A sum of squares for an Ising model with Dzyaloshinskii–Moriya terms on an infinite chain of period two

Each site has a spin ½ with Pauli matrices X, Y, Z, and a string is a product of these. H is the sum of h over all shifts of the site numbers by multiples of 2. Enclose the ground-state energy per cell, e₀, for
  (a) h = −Z₁Z₂ − Z₂Z₃ + X₁Z₂ − Z₁X₂ + X₂Z₃ − Z₂X₃
  (b) h = 2Z₁Z₂ + 4Z₂Z₃ + X₁Z₂ − Z₁X₂ + 2X₂Z₃ − 2Z₂X₃
  (c) h = −Z₁Z₂ − Z₂Z₃ + 2X₁Z₂ − 2Z₁X₂ + X₂Z₃ − Z₂X₃

Bounds are rounded outwards (lower ones down, upper ones up). Unless stated otherwise, percentages come from the rounded numbers as printed.

(a) Giving each term its own lowest eigenvalue, e₀ ≥ −6. The aim is to write the energy as a constant plus squares A†A, whose means cannot be negative. H is unchanged by shifts. Average the ground state over them, and write ≃ between operators that then have equal means. In A†A, two strings with real coefficients leave a cross term only if they commute, and a relative factor i reverses that. Take
  A₁ = 1 − 3Z₂Z₃ + 2iY₃ + iX₁Y₂Z₃ + 2iZ₁Y₂Z₃ − iX₃Y₄Z₅
    A₁†A₁ = 20 − 6Z₂Z₃ − 12Z₂X₃ − 6X₁X₂ − 12Z₁X₂ − 6Z₂Y₃Y₄Z₅
  A₂ = 2Z₃ − 2X₃ − 3Z₄ − X₄ − iZ₂Y₃ − 2iY₄Z₅
    A₂†A₂ = 23 − 12Z₃Z₄ − 4Z₃X₄ − 4Z₂X₃ + 12X₃Z₄ + 4X₃X₄ − 4Z₂Z₃ + 12X₄Z₅ − 4Z₄Z₅ + 4Z₂Y₃Y₄Z₅ ≃ 23 − 12Z₁Z₂ − 4Z₁X₂ − 4Z₂X₃ + 12X₁Z₂ + 4X₁X₂ − 8Z₂Z₃ + 12X₂Z₃ + 4Z₂Y₃Y₄Z₅
Let W = 2A₁†A₁ + 3A₂†A₂, and compare it with the energy term by term:
operator | coefficient in W | in 36h
Z₁Z₂ | 3·(−12) = −36 | −36
Z₂Z₃ | 2·(−6) + 3·(−8) = −36 | −36
X₁Z₂ | 3·12 = 36 | 36
Z₁X₂ | 2·(−12) + 3·(−4) = −36 | −36
X₂Z₃ | 3·12 = 36 | 36
Z₂X₃ | 2·(−12) + 3·(−4) = −36 | −36
X₁X₂ | 2·(−6) + 3·4 = 0 | 0
Z₂Y₃Y₄Z₅ | 2·(−6) + 3·4 = 0 | 0
1 | 2·20 + 3·23 = 109 | 0
So 36h ≃ W − 109. As ⟨W⟩ ≥ 0, e₀ ≥ −109/36 ≥ −3.0278.

For an upper bound, start from the uniform mixture with Z₂X₃ = 1, X₂Z₃ = −1, repeated every two sites. With c = cos θ and s = sin θ, U = exp(iθG/2) has U†PU = cP + i·sPG if P anticommutes with G. Apply U, with all its repeats, in turn for
  G = Y₂, c₁ = 15/17, s₁ = −8/17
  G = Z₁Y₂Z₃, c₂ = 15/17, s₂ = −8/17
Only products of the fixed strings have nonzero means in the starting state, so ⟨Z₁Z₂⟩ = −c₁s₂ = 120/289, ⟨Z₂Z₃⟩ = −s₁c₂ = 120/289, ⟨X₁Z₂⟩ = 0, ⟨Z₁X₂⟩ = s₁s₂ = 64/289, ⟨X₂Z₃⟩ = −c₁c₂ = −225/289, ⟨Z₂X₃⟩ = c₁c₂ = 225/289. This gives ⟨h⟩ = −120/289 − 120/289 − 64/289 − 225/289 − 225/289 = −754/289 ≤ −2.6089.

Hence −3.0278 ≤ e₀ ≤ −2.6089, a gap of 16% of the trial energy's depth below the spectrum's mean (at 0). A ring of 12 sites gives −2.897 (uncertified). Of the unrounded lower bound's slack in that ring, in shares rounded to add up, the squares in turn hold 49%, 51%.

(b) Term by term, e₀ ≥ −12. Average as before. Take
  A₁ = 4 + 3Z₂Z₃ + 3X₂Z₃ − 2iZ₁Y₂Z₃
    A₁†A₁ = 38 + 24Z₂Z₃ + 24X₂Z₃ − 12Z₁X₂ + 12Z₁Z₂
  A₂ = 3X₂Z₃ − 2iY₂ + iX₂Y₃Z₄ − 2Y₂Y₃ + X₂Z₄
    A₂†A₂ = 19 + 12Z₂Z₃ + 6X₃Z₄ − 12Z₂X₃ + 6Z₃Z₄ ≃ 19 + 12Z₂Z₃ + 6X₁Z₂ − 12Z₂X₃ + 6Z₁Z₂
Let W = A₁†A₁ + 2A₂†A₂:
operator | in W | in 12h
Z₁Z₂ | 12 + 2·6 = 24 | 24
Z₂Z₃ | 24 + 2·12 = 48 | 48
X₁Z₂ | 2·6 = 12 | 12
Z₁X₂ | −12 | −12
X₂Z₃ | 24 | 24
Z₂X₃ | 2·(−12) = −24 | −24
1 | 38 + 2·19 = 76 | 0
So 12h ≃ W − 76. Thus e₀ ≥ −19/3 ≥ −6.3334.

For an upper bound, take the state (unnormalized, with Z = 1 on ↑), repeated every two sites:
  |↑↑⟩ + |↑↓⟩ − 7|↓↑⟩ + |↓↓⟩ on sites 2 and 3, with ⟨X₂⟩ = ⟨X₃⟩ = −3/13, ⟨Z₂⟩ = ⟨Z₂Z₃⟩ = −12/13, ⟨Z₃⟩ = 12/13, ⟨X₂Z₃⟩ = −4/13, ⟨Z₂X₃⟩ = 4/13
A term's mean is the product of its parts' means in the blocks. This gives ⟨h⟩ = 2·(12/13)·(−12/13) + 4·(−12/13) + (−3/13)·(−12/13) − (12/13)·(−3/13) + 2·(−4/13) − 2·(4/13) = −1048/169 ≤ −6.2011.

Hence −6.3334 ≤ e₀ ≤ −6.2011, a gap of 2.1% of the trial energy's depth below the spectrum's mean (at 0). A ring of 12 sites gives −6.325. The squares hold 50%, 50%.

(c) Term by term, e₀ ≥ −8. Average as before. Take
  A₁ = 6 − 4Z₃Z₄ − 6Z₃X₄ − Z₄X₅ − 2iZ₁Y₂X₃ − 2iZ₃Y₄Z₅
    A₁†A₁ = 97 − 48Z₃Z₄ − 72Z₃X₄ − 12Z₄X₅ + 8Z₃X₅ − 16Z₁Y₂Y₃Z₄ + 16X₄Z₅ − 24Z₁Y₂Y₃X₄ − 24Z₄Z₅ ≃ 97 − 48Z₁Z₂ − 72Z₁X₂ − 12Z₂X₃ + 8Z₁X₃ − 16Z₁Y₂Y₃Z₄ + 16X₂Z₃ − 24Z₁Y₂Y₃X₄ − 24Z₂Z₃
  A₂ = 5 + 6X₃Z₄ − iY₄ − 2iX₂Y₃Z₄ + iZ₂Y₃Z₄
    A₂†A₂ = 67 + 60X₃Z₄ − 12X₃X₄ + 24X₂Z₃ − 12Z₂Z₃ ≃ 67 + 60X₁Z₂ − 12X₁X₂ + 24X₂Z₃ − 12Z₂Z₃
  A₃ = 4 + 3X₁Z₂ + 2X₂Z₃ − Z₁X₃
    A₃² = 30 + 24X₁Z₂ + 16X₂Z₃ − 8Z₁X₃
  A₄ = 4Z₂ − 2Z₃ − 4X₃ − 2iZ₁Y₂ − 3iY₃X₄ − 2iY₃Z₄
    A₄†A₄ = 53 − 16Z₂Z₃ − 32Z₂X₃ − 16Z₁X₂ + 12X₃X₄ + 8X₃Z₄ − 24Z₃X₄ − 16Z₃Z₄ + 12Z₁Y₂Y₃X₄ + 8Z₁Y₂Y₃Z₄ ≃ 53 − 16Z₂Z₃ − 32Z₂X₃ − 40Z₁X₂ + 12X₁X₂ + 8X₁Z₂ − 16Z₁Z₂ + 12Z₁Y₂Y₃X₄ + 8Z₁Y₂Y₃Z₄
Let W = A₁†A₁ + 2A₂†A₂ + A₃² + 2A₄†A₄:
operator | in W | in 80h
Z₁Z₂ | −48 + 2·(−16) = −80 | −80
Z₂Z₃ | −24 + 2·(−12) + 2·(−16) = −80 | −80
X₁Z₂ | 2·60 + 24 + 2·8 = 160 | 160
Z₁X₂ | −72 + 2·(−40) = −152 | −160
X₂Z₃ | 16 + 2·24 + 16 = 80 | 80
Z₂X₃ | −12 + 2·(−32) = −76 | −80
Z₁X₃ | 8 − 8 = 0 | 0
Z₁Y₂Y₃Z₄ | −16 + 2·8 = 0 | 0
Z₁Y₂Y₃X₄ | −24 + 2·12 = 0 | 0
X₁X₂ | 2·(−12) + 2·12 = 0 | 0
1 | 97 + 2·67 + 30 + 2·53 = 367 | 0
So 80h ≃ W − 367 − 8Z₁X₂ − 4Z₂X₃. As ⟨W⟩ ≥ 0 and no string's mean exceeds 1 in size, e₀ ≥ (−367 − 8 − 4)/80 = −4.7375.

For an upper bound, start from the uniform mixture with Z₁X₂ = 1, X₁Z₂ = −1, repeated every two sites. Apply U, with all its repeats, in turn for
  G = Y₂, c₁ = 24/25, s₁ = 7/25
  G = Z₁Y₂Z₃, c₂ = 24/25, s₂ = 7/25
Then ⟨Z₁Z₂⟩ = s₁c₂ = 168/625, ⟨Z₂Z₃⟩ = c₁s₂ = 168/625, ⟨X₁Z₂⟩ = −c₁c₂ = −576/625, ⟨Z₁X₂⟩ = c₁c₂ = 576/625, ⟨X₂Z₃⟩ = −s₁s₂ = −49/625, ⟨Z₂X₃⟩ = 0. This gives ⟨h⟩ = −168/625 − 168/625 + 2·(−576/625) − 2·(576/625) − 49/625 = −4.3024.

Hence −4.7375 ≤ e₀ ≤ −4.3024, a gap of 10% of the trial energy's depth below the spectrum's mean (at 0). A ring of 12 sites gives −4.454. The squares hold 23%, 19%, 18%, 23%, and the leftover terms 17%.